A local energy with a node for a quadratic-plus-sextic potential in three dimensions

(a) A particle in three dimensions has H = −∇² + V with V = r⁶/4 + 9r² (ħ²/2m = 1). E₀ < E₁ < … are its levels with angular momentum ℓ = 1. Bound the excited level E₁.
(b) As in (a), with ℓ = 2.
(c) As in (a), with ℓ = 3.

Bounds are rounded outwards (lower ones down, upper ones up). Gaps and percentages come from the rounded numbers as printed.

(a) Writing ψ = rYf(r), with Y a spherical harmonic, makes f a radial function in 5 dimensions, with ∇²f = f″ + 4f′/r and weight r⁴.

Let ξ = P exp(−∫W dr) have one node. States that vanish at ξ's node form a subspace of codimension one, on which Barta's argument works on each side, so E₁ ≥ inf U with U = Hξ/ξ = V + div W − W² + (2WP′ − ∇²P)/P and div W = W′ + 4W/r. W is chosen to cancel the pole, and primes mean d/dr.

Take P = r² − 3/4 and W = 10r/3. Then
  2WP′ − ∇²P = 40r²/3 − 10 = (40/3)(r² − 3/4)
  V + div W − W² = r⁶/4 − 19r²/9 + 50/3
  U = r⁶/4 − 19r²/9 + 30
  U − 221/8 = r⁶/4 − 19r²/9 + 19/8 = (r² − 5/3)²(r²/4 + 59/72) + (1/72)(r² − 8/3)² ≥ 0
so E₁ ≥ 221/8 > 27.62.

Upper bound. The eigenvalues of H on any two-dimensional subspace, its Ritz values, lie above E₀ and E₁ in turn. Take φ = e^(−7r²/4) and the orthogonal χ = (r² − 5/7)φ. Matrix elements are taken as (g, Hh) = ∫(g′h′ + Vgh). Averaging over the normalized φ², ⟨rⁿ⁺²⟩/⟨rⁿ⟩ = (n + 5)/7, so ⟨r²⟩ = 5/7, ⟨r⁴⟩ = 5/7, ⟨r⁶⟩ = 45/49, ⟨r⁸⟩ = 495/343 and ⟨r¹⁰⟩ = 6435/2401. Then
  (φ, Hφ) = ⟨r⁶/4 + 85r²/4⟩ = 45/196 + 425/28 = 755/49
  (φ, Hχ) = ⟨r⁸/4 − 5r⁶/28 + 85r⁴/4 − 621r²/28⟩ = 495/1372 − 225/1372 + 425/28 − 3105/196 = −160/343
  (χ, Hχ) = ⟨r¹⁰/4 − 5r⁸/14 + 2095r⁶/98 − 621r⁴/14 + 4869r²/196⟩ = 6435/9604 − 2475/4802 + 94275/4802 − 3105/98 + 24345/1372 = 14040/2401
  ‖χ‖² = ⟨r⁴ − 10r²/7 + 25/49⟩ = 5/7 − 50/49 + 25/49 = 10/49
The Ritz values solve (E − 755/49)(E − 1404/49) = 2560/2401, so E₀ ≤ 2159/98 − √((649/98)² + 2560/2401) < 15.33 and E₁ ≤ 2159/98 + √((649/98)² + 2560/2401) < 28.74.

So 27.62 ≤ E₁ ≤ 28.74, a gap of 8.4% of the spacing E₁ − E₀ (13.3). Numerically (uncertified) E₁ ≈ 28.656. On the same scale the lower bound misses it by 7.8%, and the upper by 0.63%.

(b) Writing ψ = r²Yf(r), with Y a spherical harmonic, makes f a radial function in 7 dimensions, with ∇²f = f″ + 6f′/r and weight r⁶.

States that vanish at ξ's node form a subspace of codimension one, on which Barta's argument works on each side, so E₁ ≥ inf U with U = Hξ/ξ = V + div W − W² + (2WP′ − ∇²P)/P and div W = W′ + 6W/r.

Take P = r² − 1 and W = 7r/2. Then
  2WP′ − ∇²P = 14r² − 14 = 14(r² − 1)
  V + div W − W² = r⁶/4 − 13r²/4 + 49/2
  U = r⁶/4 − 13r²/4 + 77/2
  U − 271/8 = r⁶/4 − 13r²/4 + 37/8 = (r² − 2)²(r²/4 + 7/8) + (1/8)(r² − 3)² ≥ 0
so E₁ ≥ 271/8 = 33.875.

Upper bound. Take φ = e^(−7r²/4) and the orthogonal χ = (r² − 1)φ. Averaging over the normalized φ², ⟨rⁿ⁺²⟩/⟨rⁿ⟩ = (n + 7)/7, so ⟨r²⟩ = 1, ⟨r⁴⟩ = 9/7, ⟨r⁶⟩ = 99/49, ⟨r⁸⟩ = 1287/343 and ⟨r¹⁰⟩ = 19305/2401. Then
  (φ, Hφ) = ⟨r⁶/4 + 85r²/4⟩ = 99/196 + 85/4 = 1066/49
  (φ, Hχ) = ⟨r⁸/4 − r⁶/4 + 85r⁴/4 − 113r²/4⟩ = 1287/1372 − 99/196 + 765/28 − 113/4 = −170/343
  (χ, Hχ) = ⟨r¹⁰/4 − r⁸/2 + 43r⁶/2 − 113r⁴/2 + 157r²/4⟩ = 19305/9604 − 1287/686 + 4257/98 − 1017/14 + 157/4 = 24442/2401
  ‖χ‖² = ⟨r⁴ − 2r² + 1⟩ = 9/7 − 2 + 1 = 2/7
The Ritz values solve (E − 1066/49)(E − 12221/343) = 14450/16807, so E₀ ≤ 19683/686 − √((4759/686)² + 14450/16807) < 21.694 and E₁ ≤ 19683/686 + √((4759/686)² + 14450/16807) < 35.692.

So 33.875 ≤ E₁ ≤ 35.692, a gap of 13% of the spacing E₁ − E₀ (13.9). Numerically (uncertified) E₁ ≈ 35.6141. On the same scale the lower bound misses it by 13%, and the upper by 0.56%.

(c) Writing ψ = r³Yf(r), with Y a spherical harmonic, makes f a radial function in 9 dimensions, with ∇²f = f″ + 8f′/r and weight r⁸.

States that vanish at ξ's node form a subspace of codimension one, on which Barta's argument works on each side, so E₁ ≥ inf U with U = Hξ/ξ = V + div W − W² + (2WP′ − ∇²P)/P and div W = W′ + 8W/r.

Take P = r² − 4/3 and W = 27r/8. Then
  2WP′ − ∇²P = 27r²/2 − 18 = (27/2)(r² − 4/3)
  V + div W − W² = r⁶/4 − 153r²/64 + 243/8
  U = r⁶/4 − 153r²/64 + 351/8
  U − 41 = r⁶/4 − 153r²/64 + 23/8 = (1/4)r²(r² − 2)² + (r² − 217/128)² + 15/16384 ≥ 0
so E₁ ≥ 41.

Upper bound. Take φ = √r·e^(−2r²) and the orthogonal χ = (r² − 5/4)φ. Averaging over the normalized φ², ⟨rⁿ⁺²⟩/⟨rⁿ⟩ = (n + 10)/8, so ⟨1/r²⟩ = 1, ⟨r²⟩ = 5/4, ⟨r⁴⟩ = 15/8, ⟨r⁶⟩ = 105/32, ⟨r⁸⟩ = 105/16 and ⟨r¹⁰⟩ = 945/64. Then
  (φ, Hφ) = ⟨r⁶/4 + 25r² − 4 + 1/(4r²)⟩ = 105/128 + 125/4 − 4 + 1/4 = 3625/128
  (φ, Hχ) = ⟨r⁸/4 − 5r⁶/16 + 25r⁴ − 173r²/4 + 25/4 − 5/(16r²)⟩ = 105/64 − 525/512 + 375/8 − 865/16 + 25/4 − 5/16 = −325/512
  (χ, Hχ) = ⟨r¹⁰/4 − 5r⁸/8 + 1625r⁶/64 − 165r⁴/2 + 1205r²/16 − 75/8 + 25/(64r²)⟩ = 945/256 − 525/128 + 170625/2048 − 2475/16 + 6025/64 − 75/8 + 25/64 = 27385/2048
  ‖χ‖² = ⟨r⁴ − 5r²/2 + 25/16⟩ = 15/8 − 25/8 + 25/16 = 5/16
The Ritz values solve (E − 3625/128)(E − 5477/128) = 21125/16384, so E₀ ≤ 4551/128 − √((463/64)² + 21125/16384) < 28.24 and E₁ ≤ 4551/128 + √((463/64)² + 21125/16384) < 42.88.

So 41.00 ≤ E₁ ≤ 42.88, a gap of 13% of the spacing E₁ − E₀ (14.6). Numerically (uncertified) E₁ ≈ 42.781. On the same scale the lower bound misses it by 12%, and the upper by 0.68%.